# Squares that vanish on the high-spin state: the three half-filled orbitals of CoO at 2.25 Å, taken as a quartet

CoO, with its nuclei 2.25 Å apart along z. We keep 3 electrons in 3 localized ROHF/def2-TZVP orbitals of the quartet, and freeze the other 32. Half filled in the mean field: 1 = dxy(Co), 2 = d(Co), 3 = dyz(Co).

H = Σ h_pq E_pq + ½ Σ (pq|rs) (E_pq E_rs − δ_qr E_ps), where E_pq = a†_p↑ a_q↑ + a†_p↓ a_q↓. It is defined by these rounded integrals, in millihartree, with h_pq = h_qp and (pq|rs) = (qp|rs) = (rs|pq). Any others are zero.
h11 = −2513, h22 = −2503, h33 = −2514
(11|11) = 988, (11|22) = 906, (11|33) = 912, (22|22) = 979, (22|33) = 909, (33|33) = 990
(12|12) = 38, (13|13) = 38, (23|23) = 38

Proved bounds are rounded outwards. Means, estimates and other approximate numbers below are rounded one at a time, so a list of them can miss its exact total in the last digit, and one that shows as zero may just be small.

The determinant |↑↑↑⟩, with every spin up, is the only one with its spin, so it is an exact eigenstate. Its energy is E₀ = −2513 − 2503 − 2514 + 906 + 912 + 909 − 38 − 38 − 38 = −4917. Is it the lowest state of 3 electrons, and by how much? The aim is to decide that by writing H − E₀ as a sum of squares |A|² = A†A with nothing left over.

Diagonalizing in floating point finds no lower state, so try to prove that there is none.

## Which squares can appear

The squares must add up to zero in this state, so each A must annihilate it. Write E12 for E_pq with p = 1 and q = 2, n1 = E11 and T12 = E12 + E21. The state has no singlet pair to remove and no room to add one, so P_pp = a_p↓ a_p↑ and P_pq = a_q↓ a_p↑ + a_p↓ a_q↑ annihilate it, and so do their adjoints. No electron can move either, so E_pq − δ_pq annihilates it too. Operators that remove a triplet pair don't, so the repulsion of triplet pairs has to be disposed of in some other way. Between the pairs pq and rs it is (pr|qs) − (ps|qr), with the lower triangle
12: 868
13: 0, 874
23: 0, 0, 871

## Cancelling the triplet repulsion

Each electron has two partners, so for any symmetric matrix λ we may subtract λ(1) + λ(2) from the repulsion of every pair if we add 2 λ to h. With three orbitals, λ has just as many elements as the triplet matrix, and cancels it exactly. The diagonal needs λ_pp + λ_qq = (pp|qq) − (pq|pq), and the rest λ_pq = (pq|rr) − (pr|rq), where r is the third orbital:
λ11 = 435.5, λ22 = 432.5, λ33 = 438.5

What remains is H − E₀ = Σ M_xy P_x†P_y + f. Between the pairs pq and rs, M is half of (pr|qs) + (ps|qr) for the shifted repulsion:
P11: 117
P22: 38, 114
P33: 38, 38, 113
P12: 0, 0, 0, 38
P13: 0, 0, 0, 0, 38
P23: 0, 0, 0, 0, 0, 38
The one-electron part f vanishes in the high-spin state. With its highest level taken as zero, it is
f = 6 − 5 n1 − n2

## Paying for the one-electron part

Let N_s = Σ |P_pp|² + ½ Σ_{p<q} |P_pq|² count the singlet pairs. It equals (3.75 − S(S + 1))/2 for total spin S, and so does the same sum for the adjoints. Call the margin of a matrix the largest γ for which its quadratic form is still a sum of squares after subtracting γ N_s. It is the lowest eigenvalue between normalized pairs, which we round down and check exactly. M has the margin 75.4, but f favours pairing the electrons in its lowest eigenvectors, and has to be paid for first.

The squares of the adjoints supply one-electron terms. For different p, q and r,
P_pp P_pp† − P_pp† P_pp = 1 − n_p
P_pq P_pq† − P_pq† P_pq = 2 − n_p − n_q
P_pq P_pp† − P_pp† P_pq = −E_pq
P_rq P_rp† − P_rp† P_rq = −E_pq
So look for a symmetric Q with Σ Q_xy (P_y P_x† − P_x† P_y) = f, up to a multiple of the fixed number of electrons. Then what remains is Σ Q_xy P_y P_x† + Σ (M − Q)_xy P_x†P_y. The simplest solution pays for each level with its own P_pp, and for each hop with the P_pp of the lower of its two orbitals:
Q(P11, P11) = 5, Q(P22, P22) = 1
Q has the margin 0 and M − Q has 74.3, so H − E₀ ≥ 74.3 N_s.

There are more unknowns than equations, so the other pairs can share the load. A numerical search for the largest total margin reaches about 75.4 (computed, not proved), and its rounded Q gains only 0.4 over the simplest solution, so we keep the simplest one.

## Result

So it is proved that the multiplet with S = 3/2 is the only ground state of this Hamiltonian, as Hund's first rule would suggest, with the energy −4917 exactly, and that every other spin lies above it by at least the amount in the table. Only these orbitals take part, and they were optimized for one spin, so this doesn't settle the molecule's own spin.
The last column comes from diagonalizing in floating point, and isn't part of the proof.

| S | N_s | lower bound on its energy minus E₀ | computed |
| --- | --- | --- | --- |
| 1/2 | 1.5 | 111.45 | 113.5 |

# The same method for the three half-filled orbitals of NiAl²⁺ at 1.92 Å, taken as a quartet

NiAl²⁺, with its nuclei 1.92 Å apart along z. We keep 3 electrons in 3 localized ROHF/def2-TZVP orbitals of the quartet, and freeze the other 36. Half filled in the mean field: 1 = dxy(Ni), 2 = dz²(Ni), 3 = sp(Al).

H = Σ h_pq E_pq + ½ Σ (pq|rs) (E_pq E_rs − δ_qr E_ps), where E_pq = a†_p↑ a_q↑ + a†_p↓ a_q↓. It is defined by these rounded integrals, in millihartree, with h_pq = h_qp and (pq|rs) = (qp|rs) = (rs|pq). Any others are zero.
h11 = −2452, h22 = −2408, h33 = −1248, h23 = 77
(11|11) = 1047, (11|22) = 915, (11|33) = 258, (22|22) = 963, (22|33) = 258, (33|33) = 346
(12|12) = 44, (13|13) = 3, (23|23) = 6
(11|23) = −31, (22|23) = −34, (33|23) = −8
(12|13) = −3

The determinant |↑↑↑⟩, with every spin up, is the only one with its spin, so it is an exact eigenstate. Its energy is E₀ = −2452 − 2408 − 1248 + 915 + 258 + 258 − 44 − 3 − 6 = −4730. Is it the lowest state of 3 electrons, and by how much? The aim is to decide that by writing H − E₀ as a sum of squares |A|² = A†A with nothing left over.

Diagonalizing in floating point finds no lower state, so try to prove that there is none.

## Which squares can appear

The state has no singlet pair to remove and no room to add one, so P_pp = a_p↓ a_p↑ and P_pq = a_q↓ a_p↑ + a_p↓ a_q↑ annihilate it, and so do their adjoints. Operators that remove a triplet pair don't, so the repulsion of triplet pairs has to be disposed of in some other way. Between the pairs pq and rs it is (pr|qs) − (ps|qr), with the lower triangle
12: 871
13: −28, 255
23: 0, 0, 252

## Cancelling the triplet repulsion

Each electron has two partners, so for any symmetric matrix λ we may subtract λ(1) + λ(2) from the repulsion of every pair if we add 2 λ to h. The diagonal needs λ_pp + λ_qq = (pp|qq) − (pq|pq), and the rest λ_pq = (pq|rr) − (pr|rq), where r is the third orbital:
λ11 = 437, λ22 = 434, λ33 = −182, λ23 = −28

What remains is H − E₀ = Σ M_xy P_x†P_y + f. Between the pairs pq and rs, M is half of (pr|qs) + (ps|qr) for the shifted repulsion:
P11: 173
P22: 44, 95
P33: 3, 6, 710
P12: 0, 0, 0, 44
P13: 0, 0, 0, −3, 3
P23: −3, −6, 20, 0, 0, 6
The one-electron part f vanishes in the high-spin state. With its highest level taken as zero, it is
f = 110 − 38 n1 − 72 n3 + 21 T23

## Paying for the one-electron part

Let N_s = Σ |P_pp|² + ½ Σ_{p<q} |P_pq|² count the singlet pairs. It equals (3.75 − S(S + 1))/2 for total spin S, and so does the same sum for the adjoints. M has the margin 5.5, but f favours pairing the electrons in its lowest eigenvectors, and has to be paid for first.

The simplest solution pays for each level with its own P_pp, and for each hop with the P_pp of the lower of its two orbitals:
Q(P11, P11) = 38, Q(P33, P33) = 72, Q(P33, P23) = −21
Q has the margin −10.7 and M − Q has 5.5, so H − E₀ ≥ −5.2 N_s.

A numerical search for the largest total margin reaches about 5.6 (computed, not proved), and its rounded Q is
Q(P11, P11) = 60, Q(P22, P22) = 21, Q(P33, P33) = 134, Q(P12, P12) = 41, Q(P23, P23) = 1, Q(P11, P22) = 5, Q(P11, P33) = 15, Q(P11, P23) = −2, Q(P22, P33) = 53, Q(P22, P23) = −5, Q(P33, P23) = −13, Q(P12, P13) = −3
Q has the margin −0.6 and M − Q has 6, so H − E₀ ≥ 5.4 N_s.

## Result

So it is proved that the multiplet with S = 3/2 is the only ground state of this Hamiltonian, as Hund's first rule would suggest, with the energy −4730 exactly, and that every other spin lies above it by at least the amount in the table. Only these orbitals take part, and they were optimized for one spin, so this doesn't settle the molecule's own spin.
The last column comes from diagonalizing in floating point, and isn't part of the proof.

| S | N_s | lower bound on its energy minus E₀ | computed |
| --- | --- | --- | --- |
| 1/2 | 1.5 | 8.1 | 8.5 |

# The same method for the three half-filled orbitals of Cr(S)H₂⁻ with its Cr–H4 bond stretched to 4.30 Å, taken as a quartet

Cr(S)H₂⁻, trigonal planar at the metal, with its Cr–H4 bond stretched from 1.65 to 4.30 Å. It lies in the xy plane. Bond lengths in Å: Cr–S 2.07; Cr–H3 1.65. We keep 3 electrons in 3 localized ROHF/def2-SVP orbitals of the quartet, and freeze the other 40. Half filled in the mean field: 1 = d(Cr), 2 = d′(Cr), 3 = d′′(Cr).

H = Σ h_pq E_pq + ½ Σ (pq|rs) (E_pq E_rs − δ_qr E_ps), where E_pq = a†_p↑ a_q↑ + a†_p↓ a_q↓. It is defined by these rounded integrals, in millihartree, with h_pq = h_qp and (pq|rs) = (qp|rs) = (rs|pq). Any others are zero.
h11 = −1919, h22 = −1953, h33 = −1934, h12 = 24
(11|11) = 795, (11|22) = 740, (11|33) = 730, (22|22) = 810, (22|33) = 766, (33|33) = 806
(12|12) = 32, (13|13) = 34, (23|23) = 21
(11|12) = −8, (22|12) = −9, (33|12) = −15
(13|23) = 3

The determinant |↑↑↑⟩, with every spin up, is the only one with its spin, so it is an exact eigenstate. Its energy is E₀ = −1919 − 1953 − 1934 + 740 + 730 + 766 − 32 − 34 − 21 = −3657. Is it the lowest state of 3 electrons, and by how much? The aim is to decide that by writing H − E₀ as a sum of squares |A|² = A†A with nothing left over.

Diagonalizing in floating point finds no lower state, so try to prove that there is none.

## Which squares can appear

The state has no singlet pair to remove and no room to add one, so P_pp = a_p↓ a_p↑ and P_pq = a_q↓ a_p↑ + a_p↓ a_q↑ annihilate it, and so do their adjoints. Operators that remove a triplet pair don't, so the repulsion of triplet pairs has to be disposed of in some other way. Between the pairs pq and rs it is (pr|qs) − (ps|qr), with the lower triangle
12: 708
13: 0, 696
23: 0, −18, 745

## Cancelling the triplet repulsion

Each electron has two partners, so for any symmetric matrix λ we may subtract λ(1) + λ(2) from the repulsion of every pair if we add 2 λ to h. The diagonal needs λ_pp + λ_qq = (pp|qq) − (pq|pq), and the rest λ_pq = (pq|rr) − (pr|rq), where r is the third orbital:
λ11 = 329.5, λ22 = 378.5, λ33 = 366.5, λ12 = −18

What remains is H − E₀ = Σ M_xy P_x†P_y + f. Between the pairs pq and rs, M is half of (pr|qs) + (ps|qr) for the shifted repulsion:
P11: 136
P22: 32, 53
P33: 34, 21, 73
P12: 10, 9, 3, 32
P13: 0, 0, 0, 0, 34
P23: 0, 0, 0, 0, 3, 21
The one-electron part f vanishes in the high-spin state. With its highest level taken as zero, it is
f = 69 − 64 n1 − 5 n3 − 12 T12

## Paying for the one-electron part

Let N_s = Σ |P_pp|² + ½ Σ_{p<q} |P_pq|² count the singlet pairs. It equals (3.75 − S(S + 1))/2 for total spin S, and so does the same sum for the adjoints. M has the margin 36, but f favours pairing the electrons in its lowest eigenvectors, and has to be paid for first.

The simplest solution pays for each level with its own P_pp, and for each hop with the P_pp of the lower of its two orbitals:
Q(P11, P11) = 64, Q(P33, P33) = 5, Q(P11, P12) = 12
Q has the margin −4.3 and M − Q has 24.7, so H − E₀ ≥ 20.4 N_s.

A numerical search for the largest total margin reaches about 36.0 (computed, not proved), and its rounded Q is
Q(P11, P11) = 58, Q(P22, P22) = 3, Q(P12, P12) = 1, Q(P13, P13) = 9, Q(P11, P22) = 12, Q(P11, P12) = 8, Q(P22, P12) = 2, Q(P13, P23) = 2
Q has the margin −0.9 and M − Q has 35.8, so H − E₀ ≥ 34.9 N_s.

## Result

So it is proved that the multiplet with S = 3/2 is the only ground state of this Hamiltonian, as Hund's first rule would suggest, with the energy −3657 exactly, and that every other spin lies above it by at least the amount in the table. Only these orbitals take part, and they were optimized for one spin, so this doesn't settle the molecule's own spin.
The last column comes from diagonalizing in floating point, and isn't part of the proof.

| S | N_s | lower bound on its energy minus E₀ | computed |
| --- | --- | --- | --- |
| 1/2 | 1.5 | 52.35 | 72.9 |

# The same method for the three half-filled orbitals of CrCl(CH₃)⁺, taken as a quartet

CrCl(CH₃)⁺, bent to 120°. Its heavy atoms lie in the yz plane. Bond lengths in Å: Cr–C 1.99. We keep 3 electrons in 3 localized ROHF/def2-SVP orbitals of the quartet, and freeze the other 46. Half filled in the mean field: 1 = dxz(Cr), 2 = dxy(Cr), 3 = d(Cr).

H = Σ h_pq E_pq + ½ Σ (pq|rs) (E_pq E_rs − δ_qr E_ps), where E_pq = a†_p↑ a_q↑ + a†_p↓ a_q↓. It is defined by these rounded integrals, in millihartree, with h_pq = h_qp and (pq|rs) = (qp|rs) = (rs|pq). Any others are zero.
h11 = −2343, h22 = −2367, h33 = −2345, h12 = 7, h13 = 3, h23 = −2
(11|11) = 814, (11|22) = 754, (11|33) = 742, (22|22) = 824, (22|33) = 773, (33|33) = 816
(12|12) = 32, (13|13) = 35, (23|23) = 24
(11|12) = 1, (11|23) = 1, (22|12) = 2, (22|13) = −2, (22|23) = 1, (33|12) = −6, (33|23) = 1
(12|23) = 1, (13|23) = 4

The determinant |↑↑↑⟩, with every spin up, is the only one with its spin, so it is an exact eigenstate. Its energy is E₀ = −2343 − 2367 − 2345 + 754 + 742 + 773 − 32 − 35 − 24 = −4877. Is it the lowest state of 3 electrons, and by how much? The aim is to decide that by writing H − E₀ as a sum of squares |A|² = A†A with nothing left over.

Diagonalizing in floating point finds no lower state, so try to prove that there is none.

## Which squares can appear

The state has no singlet pair to remove and no room to add one, so P_pp = a_p↓ a_p↑ and P_pq = a_q↓ a_p↑ + a_p↓ a_q↑ annihilate it, and so do their adjoints. Operators that remove a triplet pair don't, so the repulsion of triplet pairs has to be disposed of in some other way. Between the pairs pq and rs it is (pr|qs) − (ps|qr), with the lower triangle
12: 722
13: 1, 707
23: 3, −10, 749

## Cancelling the triplet repulsion

Each electron has two partners, so for any symmetric matrix λ we may subtract λ(1) + λ(2) from the repulsion of every pair if we add 2 λ to h. The diagonal needs λ_pp + λ_qq = (pp|qq) − (pq|pq), and the rest λ_pq = (pq|rr) − (pr|rq), where r is the third orbital:
λ11 = 340, λ22 = 382, λ33 = 367, λ12 = −10, λ13 = −3, λ23 = 1

What remains is H − E₀ = Σ M_xy P_x†P_y + f. Between the pairs pq and rs, M is half of (pr|qs) + (ps|qr) for the shifted repulsion:
P11: 134
P22: 32, 60
P33: 35, 24, 82
P12: 11, 12, 4, 32
P13: 3, 1, 3, 0, 35
P23: 0, 0, 0, 1, 4, 24
The one-electron part f vanishes in the high-spin state. With its highest level taken as zero, it is
f = 68 − 60 n1 − 8 n3 − 13 T12 − 3 T13

## Paying for the one-electron part

Let N_s = Σ |P_pp|² + ½ Σ_{p<q} |P_pq|² count the singlet pairs. It equals (3.75 − S(S + 1))/2 for total spin S, and so does the same sum for the adjoints. M has the margin 38.3, but f favours pairing the electrons in its lowest eigenvectors, and has to be paid for first.

The simplest solution pays for each level with its own P_pp, and for each hop with the P_pp of the lower of its two orbitals:
Q(P11, P11) = 60, Q(P33, P33) = 8, Q(P11, P12) = 13, Q(P11, P13) = 3
Q has the margin −5.5 and M − Q has 27.2, so H − E₀ ≥ 21.7 N_s.

A numerical search for the largest total margin reaches about 38.3 (computed, not proved), and its rounded Q is
Q(P11, P11) = 52, Q(P22, P22) = 3, Q(P12, P12) = 1, Q(P13, P13) = 12, Q(P23, P23) = 1, Q(P11, P22) = 11, Q(P11, P12) = 8, Q(P11, P13) = 3, Q(P22, P12) = 2, Q(P13, P23) = 3
Q has the margin −0.7 and M − Q has 38.2, so H − E₀ ≥ 37.5 N_s.

## Result

So it is proved that the multiplet with S = 3/2 is the only ground state of this Hamiltonian, as Hund's first rule would suggest, with the energy −4877 exactly, and that every other spin lies above it by at least the amount in the table. Only these orbitals take part, and they were optimized for one spin, so this doesn't settle the molecule's own spin.
The last column comes from diagonalizing in floating point, and isn't part of the proof.

| S | N_s | lower bound on its energy minus E₀ | computed |
| --- | --- | --- | --- |
| 1/2 | 1.5 | 56.25 | 77.9 |

# The same method for the three half-filled orbitals of CrCl(CH₃)⁺ with its Cr–C bond stretched to 2.30 Å, taken as a quartet

CrCl(CH₃)⁺, bent to 120°, with its Cr–C bond stretched from 1.99 to 2.30 Å. Its heavy atoms lie in the yz plane. We keep 3 electrons in 3 localized ROHF/def2-SVP orbitals of the quartet, and freeze the other 46. Half filled in the mean field: 1 = dxz(Cr), 2 = dxy(Cr), 3 = d(Cr).

H = Σ h_pq E_pq + ½ Σ (pq|rs) (E_pq E_rs − δ_qr E_ps), where E_pq = a†_p↑ a_q↑ + a†_p↓ a_q↓. It is defined by these rounded integrals, in millihartree, with h_pq = h_qp and (pq|rs) = (qp|rs) = (rs|pq). Any others are zero.
h11 = −2361, h22 = −2387, h33 = −2361, h12 = 2, h13 = 1
(11|11) = 819, (11|22) = 759, (11|33) = 745, (22|22) = 829, (22|33) = 777, (33|33) = 820
(12|12) = 32, (13|13) = 36, (23|23) = 24
(11|12) = 3, (22|12) = 3, (33|12) = −3
(13|23) = 3

The determinant |↑↑↑⟩, with every spin up, is the only one with its spin, so it is an exact eigenstate. Its energy is E₀ = −2361 − 2387 − 2361 + 759 + 745 + 777 − 32 − 36 − 24 = −4920. Is it the lowest state of 3 electrons, and by how much? The aim is to decide that by writing H − E₀ as a sum of squares |A|² = A†A with nothing left over.

Diagonalizing in floating point finds no lower state, so try to prove that there is none.

## Which squares can appear

The state has no singlet pair to remove and no room to add one, so P_pp = a_p↓ a_p↑ and P_pq = a_q↓ a_p↑ + a_p↓ a_q↑ annihilate it, and so do their adjoints. Operators that remove a triplet pair don't, so the repulsion of triplet pairs has to be disposed of in some other way. Between the pairs pq and rs it is (pr|qs) − (ps|qr), with the lower triangle
12: 727
13: 0, 709
23: 0, −6, 753

## Cancelling the triplet repulsion

Each electron has two partners, so for any symmetric matrix λ we may subtract λ(1) + λ(2) from the repulsion of every pair if we add 2 λ to h. The diagonal needs λ_pp + λ_qq = (pp|qq) − (pq|pq), and the rest λ_pq = (pq|rr) − (pr|rq), where r is the third orbital:
λ11 = 341.5, λ22 = 385.5, λ33 = 367.5, λ12 = −6

What remains is H − E₀ = Σ M_xy P_x†P_y + f. Between the pairs pq and rs, M is half of (pr|qs) + (ps|qr) for the shifted repulsion:
P11: 136
P22: 32, 58
P33: 36, 24, 85
P12: 9, 9, 3, 32
P13: 0, 0, 0, 0, 36
P23: 0, 0, 0, 0, 3, 24
The one-electron part f vanishes in the high-spin state. With its highest level taken as zero, it is
f = 72 − 62 n1 − 10 n3 − 10 T12 + T13

## Paying for the one-electron part

Let N_s = Σ |P_pp|² + ½ Σ_{p<q} |P_pq|² count the singlet pairs. It equals (3.75 − S(S + 1))/2 for total spin S, and so does the same sum for the adjoints. M has the margin 39.5, but f favours pairing the electrons in its lowest eigenvectors, and has to be paid for first.

The simplest solution pays for each level with its own P_pp, and for each hop with the P_pp of the lower of its two orbitals:
Q(P11, P11) = 62, Q(P33, P33) = 10, Q(P11, P12) = 10, Q(P11, P13) = −1
Q has the margin −3.2 and M − Q has 28.9, so H − E₀ ≥ 25.7 N_s.

A numerical search for the largest total margin reaches about 39.5 (computed, not proved), and its rounded Q is
Q(P11, P11) = 52, Q(P22, P22) = 2, Q(P12, P12) = 1, Q(P13, P13) = 13, Q(P23, P23) = 1, Q(P11, P22) = 10, Q(P11, P12) = 6, Q(P11, P13) = −1, Q(P22, P12) = 1, Q(P13, P23) = 3
Q has the margin −0.1 and M − Q has 39.2, so H − E₀ ≥ 39.1 N_s.

## Result

So it is proved that the multiplet with S = 3/2 is the only ground state of this Hamiltonian, as Hund's first rule would suggest, with the energy −4920 exactly, and that every other spin lies above it by at least the amount in the table. Only these orbitals take part, and they were optimized for one spin, so this doesn't settle the molecule's own spin.
The last column comes from diagonalizing in floating point, and isn't part of the proof.

| S | N_s | lower bound on its energy minus E₀ | computed |
| --- | --- | --- | --- |
| 1/2 | 1.5 | 58.65 | 79.4 |

# The same method for the three half-filled orbitals of CrCl(CH₃)⁺ with its Cr–C bond stretched to 4.45 Å, taken as a quartet

CrCl(CH₃)⁺, bent to 120°, with its Cr–C bond stretched from 1.99 to 4.45 Å. We keep 3 electrons in 3 localized ROHF/def2-SVP orbitals of the quartet, and freeze the other 46. Half filled in the mean field: 1 = d(Cr), 2 = d′′(Cr), 3 = d′(Cr).

H = Σ h_pq E_pq + ½ Σ (pq|rs) (E_pq E_rs − δ_qr E_ps), where E_pq = a†_p↑ a_q↑ + a†_p↓ a_q↓. It is defined by these rounded integrals, in millihartree, with h_pq = h_qp and (pq|rs) = (qp|rs) = (rs|pq). Any others are zero.
h11 = −2109, h22 = −2099, h33 = −2109, h12 = −19
(11|11) = 791, (11|22) = 728, (11|33) = 739, (22|22) = 788, (22|33) = 738, (33|33) = 777
(12|12) = 31, (13|13) = 24, (23|23) = 23
(11|12) = 3, (22|12) = 3, (33|12) = 13
(13|23) = −6

The determinant |↑↑↑⟩, with every spin up, is the only one with its spin, so it is an exact eigenstate. Its energy is E₀ = −2109 − 2099 − 2109 + 728 + 739 + 738 − 31 − 24 − 23 = −4190. Is it the lowest state of 3 electrons, and by how much? The aim is to decide that by writing H − E₀ as a sum of squares |A|² = A†A with nothing left over.

Diagonalizing in floating point finds no lower state, so try to prove that there is none.

## Which squares can appear

The state has no singlet pair to remove and no room to add one, so P_pp = a_p↓ a_p↑ and P_pq = a_q↓ a_p↑ + a_p↓ a_q↑ annihilate it, and so do their adjoints. Operators that remove a triplet pair don't, so the repulsion of triplet pairs has to be disposed of in some other way. Between the pairs pq and rs it is (pr|qs) − (ps|qr), with the lower triangle
12: 697
13: 0, 715
23: 0, 19, 715

## Cancelling the triplet repulsion

Each electron has two partners, so for any symmetric matrix λ we may subtract λ(1) + λ(2) from the repulsion of every pair if we add 2 λ to h. The diagonal needs λ_pp + λ_qq = (pp|qq) − (pq|pq), and the rest λ_pq = (pq|rr) − (pr|rq), where r is the third orbital:
λ11 = 348.5, λ22 = 348.5, λ33 = 366.5, λ12 = 19

What remains is H − E₀ = Σ M_xy P_x†P_y + f. Between the pairs pq and rs, M is half of (pr|qs) + (ps|qr) for the shifted repulsion:
P11: 94
P22: 31, 91
P33: 24, 23, 44
P12: −16, −16, −6, 31
P13: 0, 0, 0, 0, 24
P23: 0, 0, 0, 0, −6, 23
The one-electron part f vanishes in the high-spin state. With its highest level taken as zero, it is
f = 62 − 36 n1 − 26 n2 + 19 T12

## Paying for the one-electron part

Let N_s = Σ |P_pp|² + ½ Σ_{p<q} |P_pq|² count the singlet pairs. It equals (3.75 − S(S + 1))/2 for total spin S, and so does the same sum for the adjoints. M has the margin 31.5, but f favours pairing the electrons in its lowest eigenvectors, and has to be paid for first.

The simplest solution pays for each level with its own P_pp, and for each hop with the P_pp of the lower of its two orbitals:
Q(P11, P11) = 36, Q(P22, P22) = 26, Q(P11, P12) = −19
Q has the margin −14.4 and M − Q has 20.2, so H − E₀ ≥ 5.8 N_s.

A numerical search for the largest total margin reaches about 31.5 (computed, not proved), and its rounded Q is
Q(P11, P11) = 23, Q(P22, P22) = 13, Q(P33, P33) = 1, Q(P12, P12) = 14, Q(P11, P22) = −4, Q(P11, P33) = 3, Q(P11, P12) = −10, Q(P22, P12) = −9, Q(P33, P12) = −2
Q has the margin 0 and M − Q has 30.5, so H − E₀ ≥ 30.5 N_s.

## Result

So it is proved that the multiplet with S = 3/2 is the only ground state of this Hamiltonian, as Hund's first rule would suggest, with the energy −4190 exactly, and that every other spin lies above it by at least the amount in the table. Only these orbitals take part, and they were optimized for one spin, so this doesn't settle the molecule's own spin.
The last column comes from diagonalizing in floating point, and isn't part of the proof.

| S | N_s | lower bound on its energy minus E₀ | computed |
| --- | --- | --- | --- |
| 1/2 | 1.5 | 45.75 | 64.5 |